Quantum Max Cut on a graph with 14 vertices and 24 edges

On 14 qubits, hᵢⱼ = (1 − SWAPᵢⱼ)/2 projects on a singlet. Bound the top eigenvalue λ of Σ hᵢⱼ over the 24 edges 1–2, 1–13, 2–3, 2–6, 2–8, 3–4, 3–12, 3–14, 4–5, 5–6, 5–7, 5–11, 6–7, 6–8, 7–8, 7–9, 8–9, 9–10, 9–13, 10–11, 11–12, 11–14, 12–13, 13–14.

Bounds are rounded outwards (lower ones down, upper ones up). Percentages come from the printed bounds, and the share of λ that the matching achieves is rounded down.

Any state's score bounds λ from below. A maximum cut, {1,4,6,8,9,11,12,14} | {2,3,5,7,10,13}, misses 2–3, 5–7, 6–8, 8–9, 11–12, 11–14, and scores 18/2 as a product state. Singlets on the matching 1–13, 2–6, 3–14, 4–5, 7–8, 9–10, 11–12 leave 1/4 on the other edges, and score 7 + 17/4 = 11.25.

From above, a star of d edges has Σh ≤ (d+1)/2, so the positive parts of 2⟨h⟩ − 1 form a fractional matching. Its dual, yᵢ + yⱼ ≥ 1 with y = 1/2 on every vertex, gives λ ≤ (24 + 7)/2 = 15.5.

Squares of Hermitian operators are nonnegative, and expand by h² = h and {hᵢⱼ, hᵢₖ} = (hᵢⱼ + hᵢₖ − hⱼₖ)/2. Images are under the 6 symmetries generated by (12 14) and (1 4 10)(2 5 9)(3 11 13)(6 7 8).
  (3 − 2h₁,₂ − (h₂,₃ + h₂,₆ + h₂,₈))² = 9 − 5h₁,₂ − 3(h₂,₃ + h₂,₆ + h₂,₈) − (h₁,₃ + h₁,₆ + h₁,₈) − 0.5(h₃,₆ + h₃,₈ + h₆,₈), weight 10, 3 images
  (5 − 3h₁,₂ − h₂,₃ − 2(h₂,₆ + h₂,₈))² = 25 − 13.5h₁,₂ − 5.5h₂,₃ − 10(h₂,₆ + h₂,₈) − 1.5h₁,₃ − 3(h₁,₆ + h₁,₈) − (h₃,₆ + h₃,₈) − 2h₆,₈, weight 15, 3 images
  (9 − 4(h₁,₁₃ + h₁₂,₁₃ + h₁₃,₁₄) − 2h₉,₁₃)² = 81 − 36(h₁,₁₃ + h₁₂,₁₃ + h₁₃,₁₄) − 20h₉,₁₃ − 4(h₁,₉ + h₉,₁₂ + h₉,₁₄) − 8(h₁,₁₂ + h₁,₁₄ + h₁₂,₁₄), weight 7, 3 images
  (3 − 2(h₂,₆ + h₂,₈ + h₆,₈))² = 9 − 6(h₂,₆ + h₂,₈ + h₆,₈), weight 12, 3 images
  (3 − 2(h₆,₇ + h₆,₈ + h₇,₈))² = 9 − 6(h₆,₇ + h₆,₈ + h₇,₈), weight 24
The weighted sum is ≥ 0, with constant 3×10×9 + 3×15×25 + 3×7×81 + 3×12×9 + 24×9 = 3636. Dropping non-edges, each coefficient of −h should reach 252:
  1–2, 4–5, 9–10: 10×5 + 15×13.5 = 252.5
  1–13, 3–4, 10–11: 7×36 = 252
  2–3, 5–11, 9–13: 10×3 + 15×5.5 + 7×20 = 252.5
  2–6, 5–7, 8–9: 10×3 + 15×10 + 12×6 = 252
  2–8, 5–6, 7–9: 10×3 + 15×10 + 12×6 = 252
  3–12, 3–14, 11–12, 11–14, 12–13, 13–14: 7×36 = 252
  6–7, 6–8, 7–8: 10×0.5 + 15×2 + 12×6 + 24×6 = 251, short by 1 each
Since h ≤ 1, λ ≤ (3636 + 3)/252 < 14.4405.

Diagonalization certifies 12.7651 ≤ λ ≤ 12.7652. Measured from the lower end, the stars are 21% off and these squares 13%. At level k of a hierarchy, a semidefinite program finds the best sum of squares of degree-k polynomials in Paulis or swaps:
  Pauli level 1 (27 moments): λ ≤ 18.2229, 43% off
  swap level 1 (786 moments, 0.5 s): λ ≤ 13.4488, 5.4% off
  Pauli level 2 (786 moments, 2 s): λ ≤ 13.1372, 2.9% off

Uncertified ⟨h⟩ at swap level 1 (in brackets, one of several top eigenstates, symmetrized), for one edge of each symmetry class: 0.71 (0.75) on 1–2, 0.60 (0.52) on 1–13, 0.45 (0.36) on 2–3, 0.49 (0.45) on 2–6, 0.49 (0.45) on 2–8, 0.62 (0.62) on 3–12, 0.49 (0.49) on 6–7. The relaxation puts 4.043 on the 10 pairs within {3,11,12,13,14}, where a total spin ≥ 1/2 allows (5 − 1)(5 + 3)/8 = 4. That constraint alone gives 13.4439, closing 1% of the gap.

Total spin 7 scores 0. For each lower total spin S, the top eigenvalue, and its bound from swap level 1 with ⟨hS²⟩ = S(S+1)⟨h⟩ imposed:
  S = 6, irrep [13,1], dimension 14 − 1 = 13: x/2 ≈ 3.216, where x⁴ − 15x³ + 75x² − 141x + 84 = 0; bound 3.373
  S = 5, irrep [12,2], dimension 91 − 14 = 77: 6.088; bound 6.565
  S = 4, irrep [11,3], dimension 364 − 91 = 273: 8.754; bound 9.203
  S = 3, irrep [10,4], dimension 1001 − 364 = 637: 10.526; bound 11.168
  S = 2, irrep [9,5], dimension 2002 − 1001 = 1001: 11.846; bound 12.528
  S = 1, irrep [8,6], dimension 3003 − 2002 = 1001: 12.641; bound 13.307
  S = 0, irrep [7,7], dimension 3432 − 3003 = 429: 12.765; bound 13.399
Only S = 0 and 1 have bounds reaching λ.

By the printed squares alone, the matching achieves 11.25/14.4405 ≥ 77.9% of λ.